Certifying the spin gap of a C₁₄H₁₂ hydrocarbon with two hexagons in the Hubbard model

The molecule is C₁₄H₁₂, with the SMILES C=C1C=CC(=CC2=CC=CC=C2)C=C1. Its 14 carbons, numbered in that order, have one π orbital each, and the 15 bonds are 1–2–…–12, 13–14, 2–14, 5–13 and 7–12. The Hamiltonian is H = −t Σ hᵢⱼ + U Σ nᵢ↑nᵢ↓, where hᵢⱼ = Σσ (c†ᵢσ cⱼσ + h.c.) hops along a bond. Here t = 1 and U = 3, so energies are in units of t.

For 14 π electrons in this finite lattice model, E(M) is the lowest energy with Sᶻ = M, that is, with total spin at least M. Is the ground state a singlet, and by what margin?

Bounds are rounded outwards (lower ones down, upper ones up). Gaps and ratios come from the rounded numbers.

The Hückel levels are ±2.2592, ±2.0511, ±1.5469, ±1.1104, ±1 (twice) and ±0.2513, so 14 free electrons close a shell below a gap of 0.5026. Atom by atom, the frontier orbitals are (0.56, 0.14, −0.26, −0.21, 0.21, 0.46, −0.09, −0.24, 0.03, 0.25, 0.03, −0.24, −0.21, −0.26) at −0.2513 and (0.56, −0.14, −0.26, 0.21, 0.21, −0.46, −0.09, 0.24, 0.03, −0.25, 0.03, 0.24, 0.21, −0.26) at 0.2513. Atoms 1, 3, 5, 7, 9, 11 and 14 form one sublattice, against seven in the other, so Lieb's theorem gives S = 0, but not the size of the gap.

Free electrons have −18.44 at M = 0 and −17.94 at M = 1. With the interaction, matrix-product states of bond dimension 200 give E(0) ≤ −10.275 and E(1) ≤ −10.034.

The trial states suggest Δ = E(1) − E(0) ≈ 0.241, but a positive lower bound on Δ needs a lower bound on E(1) above −10.275. We minimize ⟨H⟩ over moments for which ⟨A†B⟩ is a positive semidefinite matrix, and verify the dual solution in interval arithmetic. The sector enters as ⟨A†Z⟩ = 0 for Z = Σnᵢ − 14 and, for M = 1, the total Sᶻ − 1. Moments are averaged over particle–hole conjugation and the four permutations of the atoms that preserve H. Rung 0 draws A and B from 1, cᵢσ, nᵢ, nᵢ↑nᵢ↓, cᵢ↑cᵢ↓ and the spins Sᵢ, and each later rung adds a family, all together with adjoints, spin-rotated images and i ↔ j.

rung | added | moments | seconds | E(0) ≥ | E(1) ≥ | Δ ≥ | Δ ≤
0 | – | 241 and 424 | 0.4 | −18.438 | −17.936 | −7.661 | 8.404
1 | nᵢ↓cᵢ↑ on the 14 atoms | 312 and 573 | 0.6 | −11.329 | −10.982 | −0.707 | 1.295
2 | Sᶻᵢcⱼ↑ + S⁻ᵢcⱼ↓ on the 15 bonds | 562 and 1107 | 2.4 | −10.778 | −10.492 | −0.217 | 0.744
3 | Sᶻᵢcₖ↑ + S⁻ᵢcₖ↓ on the 19 pairs i, k two bonds apart | 1079 and 2185 | 11 | −10.576 | −10.353 | −0.078 | 0.542
4 | c†ⱼ↓cᵢ↑cᵢ↓ on the 15 bonds | 1631 and 3343 | 31 | −10.567 | −10.338 | −0.063 | 0.533
5 | c†ᵢσ cⱼσ′ and cᵢσ cⱼσ′ on the 15 bonds | 1911 and 3975 | 45 | −10.543 | −10.307 | −0.032 | 0.509

No rung proves Δ > 0: the last leaves 0.273 between the bounds on E(1), which is 1.1 times the expected gap. The differences of each rung's two lower bounds, 0.347, 0.286, 0.223, 0.229 and 0.236 from rung 1 on, are only estimates. At rung 3, a rotation-invariant mixture with only ⟨S²⟩ ≥ 2 has 1079 moments and gives E(1) ≥ −10.573, a loss of 0.220.

Some uncertified moments at rung 5, beside the symmetry-averaged trial states', are:

moment | M = 0, optimum | M = 0, trial | M = 1, optimum | M = 1, trial
⟨Sᶻ₁⟩ | 0.000 | 0.000 | 0.358 | 0.388
⟨Sᶻ₂⟩ | 0.000 | 0.000 | −0.021 | −0.033
⟨Sᶻ₃⟩ | 0.000 | 0.000 | 0.071 | 0.072
⟨Sᶻ₄⟩ | 0.000 | 0.000 | 0.040 | 0.034
⟨Sᶻ₅⟩ | 0.000 | 0.000 | 0.017 | 0.007
⟨Sᶻ₆⟩ | 0.000 | 0.000 | 0.237 | 0.288
⟨Sᶻ₇⟩ | 0.000 | 0.000 | −0.029 | −0.058
⟨Sᶻ₈⟩ | 0.000 | 0.000 | 0.088 | 0.099
⟨h₁₂⟩ | 1.152 | 1.212 | 0.892 | 0.853
⟨h₂₃⟩ | 0.889 | 0.854 | 1.011 | 1.040
⟨h₃₄⟩ | 1.332 | 1.350 | 1.186 | 1.173
⟨h₄₅⟩ | 0.904 | 0.875 | 1.022 | 1.067
⟨h₅₆⟩ | 1.091 | 1.143 | 0.856 | 0.763
⟨h₆₇⟩ | 0.904 | 0.809 | 0.953 | 0.939
⟨h₇₈⟩ | 1.028 | 1.066 | 0.993 | 1.006
⟨h₈₉⟩ | 1.200 | 1.195 | 1.193 | 1.206

For other values of U the first rungs give these lower bounds on Δ.

U | E(0) ≤ | E(1) ≤ | difference | rung 1 | rung 2 | rung 3
1 | −15.199 | −14.832 | 0.367 | 0.183 | 0.271 | 0.302
2 | −12.482 | −12.195 | 0.287 | −0.278 | 0.018 | 0.096
4 | −8.548 | −8.337 | 0.211 | −1.012 | −0.401 | −0.194
8 | −4.834 | −4.704 | 0.130 | −1.215 | −0.559 | −0.243
16 | −2.511 | −2.443 | 0.068 | −0.802 | −0.365 | −0.118